Building the Kantorovich potential of five atoms on 11 sites of a Lieb lattice

A finite lattice model has five atoms, at most one per site. The sites are A (0,0), B (1,0), C (2,0), D (3,0), E (4,0), F (0,1), G (2,1), H (4,1), J (2,2), K (3,2), L (4,2):

  A B C D E
  F   G   H
      J K L

The soft-core pair energy 200/(1 + r⁶/27) is rounded to w = 193, 154, 59, 36, 10, 7, 5, 2, 1, 1, 1 at squared distances r² = 1, 2, 4, 5, 8, 9, 10, 13, 16, 17, 20. The mean occupations are ρ = A 0.65, B 0.5, C 0.15, D 0.4, E 0.7, F 0.55, G 0.25, H 0.65, J 0.35, K 0.2, L 0.6. A plan is a mixture of configurations (lists of occupied sites) with these means, and V is the least mean repulsion of any plan. No quantum state with these occupations has less.

The pair energies are
    B   C   D   E   F   G   H   J   K   L
A 193  59   7   1 193  36   1  10   2   1
B     193  59   7 154 154   5  36  10   2
C         193  59  36 193  36  59  36  10
D             193   5 154 154  36  59  36
E                   1  36 193  10  36  59
F                      59   1  36   5   1
G                          59 193 154  36
H                              36 154 193
J                                 193  59
K                                     193

Given any potential u on the sites, call a configuration's repulsion minus its sum of u its net energy. If c is the lowest of the 462 net energies, averaging gives V ≥ c + Σ u_i ρ_i. Start from u = 0. The lowest configuration is ACEJL, so V ≥ c = 59 + 1 + 10 + 1 + 59 + 59 + 10 + 10 + 59 + 59 = 327.

If every lowest configuration has at most k atoms in a set S, but ρ(S) > k, raising u on S by δ gains δ(ρ(S) − k), until a fuller configuration ties. Each step scans many sets for an S with a large gain. It lists the configurations that are lowest, then one that ties with them soonest and its present net energy. A site written twice counts double, and is raised by 2δ.
1. S = BCDGHK has ρ = 2.15 but gets 1 from ACEJL. BDFHK has 4 there, at 606, so δ = 279/3 = 93. Now u = (0, 93, 93, 93, 0, 0, 93, 93, 0, 93, 0), c = 234, V ≥ 433.95.
2. S = ADEFGHL has ρ = 3.8 but gets 3 from ACEJL, BDFHK. AEFGL has 5 there, at 423 − 93 = 330, so δ = 96/2 = 48. Now u = (48, 93, 93, 141, 48, 48, 141, 141, 0, 93, 48), c = 90, V ≥ 472.35.
3. S = BEHL has ρ = 2.45 but gets 2 from ACEJL, AEFGL, BDFHK. BEFJL has 3 there, at 365 − 93 − 48 − 48 − 48 = 128, so δ = 38. Now u = (48, 131, 93, 141, 86, 48, 141, 179, 0, 93, 86), c = 14, V ≥ 489.45.
4. S = ADEH has ρ = 2.4 but gets at most 2 from ACEJL, AEFGL, BDFHK, BEFJL. ABDHJ has 3 there, at 537 − 48 − 131 − 141 − 179 = 38, so δ = 24. Now u = (72, 131, 93, 165, 110, 48, 141, 203, 0, 93, 86), c = −34, V ≥ 499.05.
5. S = BEHL has ρ = 2.45 but gets 2 from ABDHJ, ACEJL, AEFGL, BDFHK. ABEHJ has 3 there, at 492 − 72 − 131 − 110 − 203 = −24, so δ = 10. Now u = (72, 141, 93, 165, 120, 48, 141, 213, 0, 93, 96), c = −54, V ≥ 503.55.
6. S = CDEGH has ρ = 2.15 but gets 2 from ABDHJ, ABEHJ, ACEJL, AEFGL, BDFHK. ADEGL has 3 there, at 559 − 72 − 165 − 120 − 141 − 96 = −35, so δ = 19. Now u = (72, 141, 112, 184, 139, 48, 160, 232, 0, 93, 96), c = −92, V ≥ 506.4.
7. S = ADEFHJKL has ρ = 4.1 but gets 4 from ABDHJ, ABEHJ, ACEJL, ADEGL, AEFGL, BDFHK. ADEJL has 5 there, at 412 − 72 − 184 − 139 − 96 = −79, so δ = 13. Now u = (85, 141, 112, 197, 152, 61, 160, 245, 13, 106, 109), c = −144, V ≥ 507.7.
8. S = AHKL has ρ = 2.1 but gets 2 from ABDHJ, ABEHJ, ACEJL, ADEGL, ADEJL, AEFGL, BDFHK. AEGHL has 3 there, at 615 − 85 − 152 − 160 − 245 − 109 = −136, so δ = 8. Now u = (93, 141, 112, 197, 152, 61, 160, 253, 13, 114, 117), c = −160, V ≥ 508.5.
9. S = EFHJKL has ρ = 3.05 but gets at most 3 from ABDHJ, ABEHJ, ACEJL, ADEGL, ADEJL, AEFGL, AEGHL, BDFHK. BEFHK has 4 there, at 566 − 141 − 152 − 61 − 253 − 114 = −155, so δ = 5. Now u = (93, 141, 112, 197, 157, 66, 160, 258, 18, 119, 122), c = −175, V ≥ 508.75.
10. S = ABCDEFHL has ρ = 4.2 but gets 4 from ABEHJ, ACEJL, ADEJL, AEFGL, AEGHL, BDFHK, BEFHK. BDFHL has 5 there, at 610 − 141 − 197 − 66 − 258 − 122 = −174, so δ = 1. Now u = (94, 142, 113, 198, 158, 67, 160, 259, 18, 119, 123), c = −179, V ≥ 508.95.
11. S = ACDEFH has ρ = 3.1 but gets 3 from ABEHJ, ACEJL, ADEJL, AEFGL, AEGHL, BDFHK, BDFHL, BEFHK. ACEHJ has 4 there, at 464 − 94 − 113 − 158 − 259 − 18 = −178, so δ = 1. Now u = (95, 142, 114, 199, 159, 68, 160, 260, 18, 119, 123), c = −182, V ≥ 509.05.
12. S = AABCDEFHKL has ρ = 5.05 but gets 5 from ABEHJ, ACEHJ, ACEJL, ADEJL, AEFGL, AEGHL, BDFHK, BDFHL, BEFHK. ABEHK has 6 there, at 602 − 95 − 142 − 159 − 260 − 119 = −173, so δ = 9. Now u = (113, 151, 123, 208, 168, 77, 160, 269, 18, 128, 132), c = −227, V ≥ 509.5.

The lowest configurations can now be mixed into ρ, and such a plan attains the bound:
probability | configuration | repulsion | sum of u
0.2 | AEFGL | 1 + 193 + 36 + 1 + 1 + 36 + 59 + 59 + 1 + 36 = 423 | 650
0.2 | BDFHL | 59 + 154 + 5 + 2 + 5 + 154 + 36 + 1 + 1 + 193 = 610 | 837
0.1 | ABEHJ | 193 + 1 + 1 + 10 + 7 + 5 + 36 + 193 + 10 + 36 = 492 | 719
0.1 | ACEHJ | 59 + 1 + 1 + 10 + 59 + 36 + 59 + 193 + 10 + 36 = 464 | 691
0.1 | ADEJL | 7 + 1 + 10 + 1 + 193 + 36 + 36 + 10 + 59 + 59 = 412 | 639
0.1 | BDFHK | 59 + 154 + 5 + 10 + 5 + 154 + 59 + 1 + 5 + 154 = 606 | 833
0.05 | ABEHK | 193 + 1 + 1 + 2 + 7 + 5 + 10 + 193 + 36 + 154 = 602 | 829
0.05 | ACEJL | 59 + 1 + 10 + 1 + 59 + 59 + 10 + 10 + 59 + 59 = 327 | 554
0.05 | AEGHL | 1 + 36 + 1 + 1 + 36 + 193 + 59 + 59 + 36 + 193 = 615 | 842
0.05 | BEFHK | 7 + 154 + 5 + 10 + 1 + 193 + 36 + 1 + 5 + 154 = 566 | 793
Hence V = 0.2·423 + 0.2·610 + 0.1·492 + 0.1·464 + 0.1·412 + 0.1·606 + 0.05·602 + 0.05·327 + 0.05·615 + 0.05·566 = 509.5, which is 240.01 below the mean field, Σ_{i<j} w_ij ρ_i ρ_j ≈ 749.51. Relative to that 240.01, the gap was 76% initially, 8.4% after step 3, 1.3% after step 6, 0.31% after step 9 and 0.19% after step 11.

Since c doesn't depend on ρ, the same u is a tangent bound for every other density:
charge moved | tangent bound | exact | an optimal plan
0.1 from L to H | 509.5 + 0.1·137 = 523.2 | 524.1 | 0.2 BDFHL + 0.15 ABEHJ + 0.15 ACEHJ + 0.15 AEFGL + 0.1 BEFHK + 0.05 ADEGL + 0.05 ADEJL + 0.05 ADFHK + 0.05 AEGHL + 0.05 BDFHK
0.2 from H to L | 509.5 − 0.2·137 = 482.1 | 484.4 | 0.2 AEFGL + 0.2 BDFHL + 0.15 ACEJL + 0.1 ABEJL + 0.1 ADEJL + 0.1 BDFHK + 0.05 ABEHK + 0.05 AEGHL + 0.05 BEFHK
0.2 from K to B | 509.5 + 0.2·23 = 514.1 | 519.95 | 0.3 ABEHJ + 0.25 BDFHL + 0.1 ACEGL + 0.1 AEFGL + 0.1 BDEFL + 0.05 ABDHJ + 0.05 ACEFL + 0.05 AEFGH
0.45 from E to J | 509.5 − 0.45·150 = 442 | 495.4 | 0.25 AEGJL + 0.15 ABHJL + 0.1 ACFHK + 0.1 ADFHJ + 0.1 BDFHJ + 0.1 BDFHK + 0.1 BDFJL + 0.05 ACHJL + 0.05 BFHJL